Hydrogen in a hard sphere with a cubic field and a magnetic field

In atomic units and without spin, H = ½(p + A)² − 1/r + 60(x⁴ + y⁴ + z⁴ − 3x²y² − 3y²z² − 3z²x²), with A = 2(−y, x, 0), in the continuum ball r < 1, with ψ = 0 at its wall. Enclose E, the lowest level with L_z ≡ 0 mod 4 and odd parity in z. Levels are counted within that sector.

Bounds are rounded outwards (lower ones and floors down, upper ones up). Gaps come from the printed numbers.

Split off U = 60(x⁴ + y⁴ + z⁴ − 3x²y² − 3y²z² − 3z²x²) + 2(x² + y²), which is at least −40 in the ball. The rest, including 2L_z, separates, and local energies bound its first levels:
level | orbital (m) | at least | with U = −40
1 | 2p (0) | 8.22 | −31.78
2 | 4f (0) | 22.89 | −17.11
3 | 3p (0) | 27.47 | −12.53
4 | 6h (−4) | 34.37 | −5.63
5 | 6h (0) | 42.37 | 2.37
6 | 6h (4) | 50.37 | 10.37
7 | 5f (0) | 52.39 | 12.39
8 | 4p (0) | 56.75 | 16.75
9 | 8k (−4) | 58.62 | 18.62
10 | 8k (0) | 66.62 | 26.62
11 | 7h (−4) | 74.40 | 34.40

Try f = r(1 − r)Y(1, 0), where Y(ℓ, m) are normalized spherical harmonics with Condon–Shortley signs.
  (x⁴ + y⁴ + z⁴ − 3x²y² − 3y²z² − 3z²x²)Y(1, 0) = r⁴[(4√21/63)Y(3, 0) + (√2310/462)Y(5, 4) + (5√33/99)Y(5, 0) + (√2310/462)Y(5, −4)], and ⟨r⁴⟩ = 7/33.
  (x² + y²)Y(1, 0) = r²[(2/5)Y(1, 0) − (2√21/35)Y(3, 0)], and ⟨r²⟩ = 5/12.
With ⟨½p²⟩ = 21/2 and ⟨1/r⟩ = 7/4, E ≤ 10.5 − 1.75 + 1/3 ≤ 9.09, and the variance is 83.70. Temple's bound E ≥ ⟨H⟩ − variance/(ρ − ⟨H⟩) needs a floor ρ under level 2 but above ⟨H⟩, and −17.11 is too low.

To raise it, replace U by sU − 40(1 − s), so that every level rises with s. A floor ρ for one level then stays valid at larger s. There, each negative root of (H − ρ)v = μ(H − ρ)²v in a basis gives a floor ρ + 1/μ for one of the levels below (Lehmann). With 144 polynomials, and each s chosen beforehand from their Ritz values:
s | floor used | new floors, from level 1 | seconds, given the matrices
0.15 | 34.40 for level 11 | −25.77, −10.70, −6.48, 0.02, 8.88, 16.00, 18.76, 22.85, 24.24, 33.21 | 0.009
0.35 | 33.21 for level 10 | −17.84, −2.45, 1.65, 7.49, 17.46, 23.43, 27.01, 31.16, 31.68 | 0.008
0.4 | 31.16 for level 8 | −15.87, −0.44, 3.69, 9.35, 19.57, 25.28, 29.03 | 0.007
0.45 | 29.03 for level 7 | −13.91, 1.54, 5.74, 11.20, 21.68, 27.12 | 0.007
0.55 | 27.12 for level 6 | −10.00, 5.46, 9.85, 14.91, 25.85 | 0.007
0.8 | 25.85 for level 5 | −0.34, 14.97, 20.11, 24.14 | 0.006
0.85 | 24.14 for level 4 | 1.58, 16.83, 22.15 | 0.007
0.95 | 22.15 for level 3 | 5.39, 20.52 | 0.01
With ρ = 20.52 as the floor for level 2, the single function f gives about 9.083 − 83.70/11.44, so E ≥ 1.7. Three orthogonal functions, each normalized, do better:
function | row of H | row of H² | coefficient
r(1 − r)Y(1, 0) | 9.08, 4.40, 4.83 | 166.20, 227.72, 382.90 | 15
r³(1 − r)Y(3, 0) | 4.40, 30.65, 3.93 | 227.72, 1531.70, 481.94 | −2
r⁵(1 − r)Y(5, 0) | 4.83, 3.93, 56.25 | 382.90, 481.94, 5238.84 | −1
That mixture has ⟨H⟩ ≈ 1828.67/230 ≈ 7.95, ⟨H²⟩ ≈ 25538.2/230 ≈ 111.04 and variance 47.8, so 4.1 ≤ E ≤ 8.0.

Lehmann's lower bound is Temple's for the best mixture. Here it and Ritz's upper bound use polynomials in r, x, y and z that vanish at the wall, and Δ ≈ 15.1 is the distance to level 2.
degree | functions | Lehmann from 20.52 | Ritz | gap/Δ | seconds, given the matrices
2 | 1 | 1.7 | 9.1 | 0.49 | 0.005
3 | 2 | 6.0 | 8.6 | 0.17 | 0.003
4 | 4 | 6.2 | 7.9 | 0.11 | 0.004
5 | 6 | 6.5 | 7.9 | 0.093 | 0.004
6 | 11 | 6.77 | 7.43 | 0.044 | 0.004
8 | 24 | 7.205 | 7.304 | 0.0066 | 0.005
10 | 45 | 7.262 | 7.292 | 0.0020 | 0.006
12 | 76 | 7.2873 | 7.2897 | 1.6e-4 | 0.009
15 | 144 | 7.289508 | 7.289551 | 2.8e-6 | 0.02
The first floor, −17.11, is below E itself.

The best function has ⟨x⁴ + y⁴ + z⁴ − 3x²y² − 3y²z² − 3z²x²⟩ ≈ −0.0424 (f has 0) and ⟨x² + y²⟩ ≈ 0.200 (f has 0.167), and its largest weights are 0.9467 on Y(1, 0), 0.0373 on Y(3, 0), 0.0073 on Y(5, 0), 0.0059 on Y(5, −4) and 0.0021 on Y(5, 4) (uncertified).

Scaling the applied fields:
factor | steps in s | level 2's floor before | after | lower | upper
0.1 | 1 | 18.89 | 23.14 | 8.2117 | 8.2118
0.3 | 1 | 10.89 | 23.43 | 8.1267 | 8.1268
0.7 | 5 | −5.11 | 21.83 | 7.7459 | 7.7460
1 | 8 | −17.11 | 20.52 | 7.2895 | 7.2896
Factor 1.3 was skipped, as level 2's floor would lie barely above E.